2 + 4 + 3 unequal charges on the sphere S³ with the inverse-cube repulsion 1/r³

9 classical particles lie on the unit sphere in ℝ⁴: 2 of kind A with charge q = 1, 4 of kind B with charge q = 2 and 3 of kind C with charge q = 4. A pair at chord distance r has the energy qq′ times 1/r³. Enclose the lowest total energy E₀.

Bounds are rounded outwards (lower ones down, upper ones up). Unless stated otherwise, gaps come from the printed bounds.

With t = x·y = 1 − r²/2, two unit charges have f(t) = 1/(2 − 2t)^(3/2). The zonal polynomials of S³ are P₁ = t, P₂ = (4t² − 1)/3, P₃ = 2t³ − t, P₄ = (16t⁴ − 12t² + 1)/5, … By the addition theorem, Σ_ij z_i z_j P_k(t_ij) ≥ 0 for any weights z.

First take z = q. Then any h = Σ c_k P_k ≤ f with c₁, c₂, … ≥ 0 gives E₀ ≥ [484c₀ − 66h(1)]/2, as Σq = 22 and Σq² = 66. That is the Delsarte–Yudin problem for M = 22/3 ≈ 7.333 equal particles. If their low multipoles vanished, a particle's partners would have Σ t^j = M⟨t^j⟩ − 1, with the uniform average ⟨t^j⟩, that is −1, 0.8333, −1, … The best h of degree m touches f at the nodes t of their Gauss or Radau rule, with weights w, and proves 33 Σ w f. The table uses the unrounded t and w.
m | t (w) | f(t) | lower bound
1 | −3/19 (6.33) | 0.2838 | 59.30
2 | −1 (0.83), −1/32 (5.51) | 0.1250, 0.3376 | 64.75

A single h touches f at the same t for all pairs, whatever their charges. Instead give pairs of the kinds a and b their own h_ab = c_ab + Σ G_k[a, b] P_k ≤ f. If the matrices G_k are positive semidefinite, each multipole term T_k = ½ Σ_ij q_i q_j G_k[a_i, a_j] P_k(t_ij) is nonnegative, and E is a constant plus Σ_pairs qq′(f − h_ab) + Σ T_k. A certificate of degree 3, checked in interval arithmetic, is
h_AA = 0.58039 + 1.0323 P₁ + 0.9198 P₂ + 0.4537 P₃
h_AB = 0.54926 + 0.8645 P₁ + 0.6616 P₂ + 0.2598 P₃
h_AC = 0.48549 + 0.6753 P₁ + 0.4065 P₂ + 0.0917 P₃
h_BB = 0.50814 + 0.7241 P₁ + 0.4759 P₂ + 0.1488 P₃
h_BC = 0.45069 + 0.5656 P₁ + 0.2924 P₂ + 0.0525 P₃
h_CC = 0.40419 + 0.4419 P₁ + 0.1797 P₂ + 0.0186 P₃
The G_k pass an exact positivity test, with determinants 1.3×10⁻⁸, 8.2×10⁻¹⁰, 9.2×10⁻¹⁰. The constant is qq′c_ab for each pair, less ½q² Σ_k G_k[a, a] for each particle:
E₀ ≥ 1 × 0.58039 + 16 × 0.54926 + 24 × 0.48549 + 24 × 0.50814 + 96 × 0.45069 + 48 × 0.40419 − 1 × 2.4058 − 8 × 1.3488 − 24 × 0.6402 = 67.32203.

Semidefinite programs give the best certificates. The middle columns are the dual optimum's nearest shell with at least 0.05 partners, as t (partners), and are uncertified.
degree | A around A | A around B | A around C | B around B | B around C | C around C | lower bound | seconds
1 | 0.031 (1) | −0.016 (2) | −0.106 (2) | −0.067 (3) | −0.161 (4) | −0.264 (2) | 59.96 | 0.1
2 | 0.278 (0.35) | 0.202 (1.43) | 0.062 (2) | 0.117 (2.1) | −0.038 (4) | −0.223 (1.35) | 66.44 | 0.2
3 | 0.424 (0.55) | 0.289 (0.97) | 0.11 (1.93) | 0.136 (3) | −0.036 (3.14) | −0.217 (2) | 67.332 | 0.2
4 | 0.417 (0.39) | 0.282 (0.97) | 0.113 (2) | 0.135 (2.86) | −0.035 (3.28) | −0.208 (1.83) | 67.348 | 0.3
7 | 0.418 (0.07) | 0.284 (1.15) | 0.112 (1.93) | 0.133 (2.65) | −0.033 (3.35) | −0.21 (1.81) | 67.353 | 0.5
14 | 0.418 (0.07) | 0.284 (1.15) | 0.112 (1.93) | 0.133 (2.65) | −0.033 (3.35) | −0.21 (1.81) | 67.353 | 0.8

The best of 800 numerical descents has its nearest pairs in these ranges (up to four in a row).
pairs | t (partners) | energy of all such pairs
A around A | 0.47 (1) | 0.9289
A around B | 0.33 (0.5), 0.09 (0.5), −0.67 (0.5), −0.85 (0.5) | 5.4145
A around C | 0.07 (1.33), −0.01 (0.67) | 9.1319
B around B | 0.21 (1), 0.05 to 0.01 (1.5), −0.91 (0.5) | 9.0465
B around C | 0.1 (0.67), −0.01 (1.33), −0.07 to −0.1 (1.67), −1 (0.33) | 31.3917
C around C | −0.09 (1.33), −0.97 (0.67) | 11.9500
So 67.353 ≤ E₀ ≤ 67.864. Relative to the upper bound, the gap is 4.6% with a single h of degree 2, and with matrices 12% at degree 1, 2.1% at 2, 0.78% at 3, 0.76% at 4, 0.75% at 7 and 0.75% at 14.

From unrounded values, the last gap comes from f − h on BC pairs (21%), f − h on CC pairs (18%), f − h on AB pairs (17%), f − h on BB pairs (10%) and other terms, each no larger (34% in all). In the degree-14 certificate, the top eigenvectors of G₁, G₂, …, times the charges, weight a C 2.6, 1.75, 0.76, −1.03 times as much as an A, against the charge ratio 4.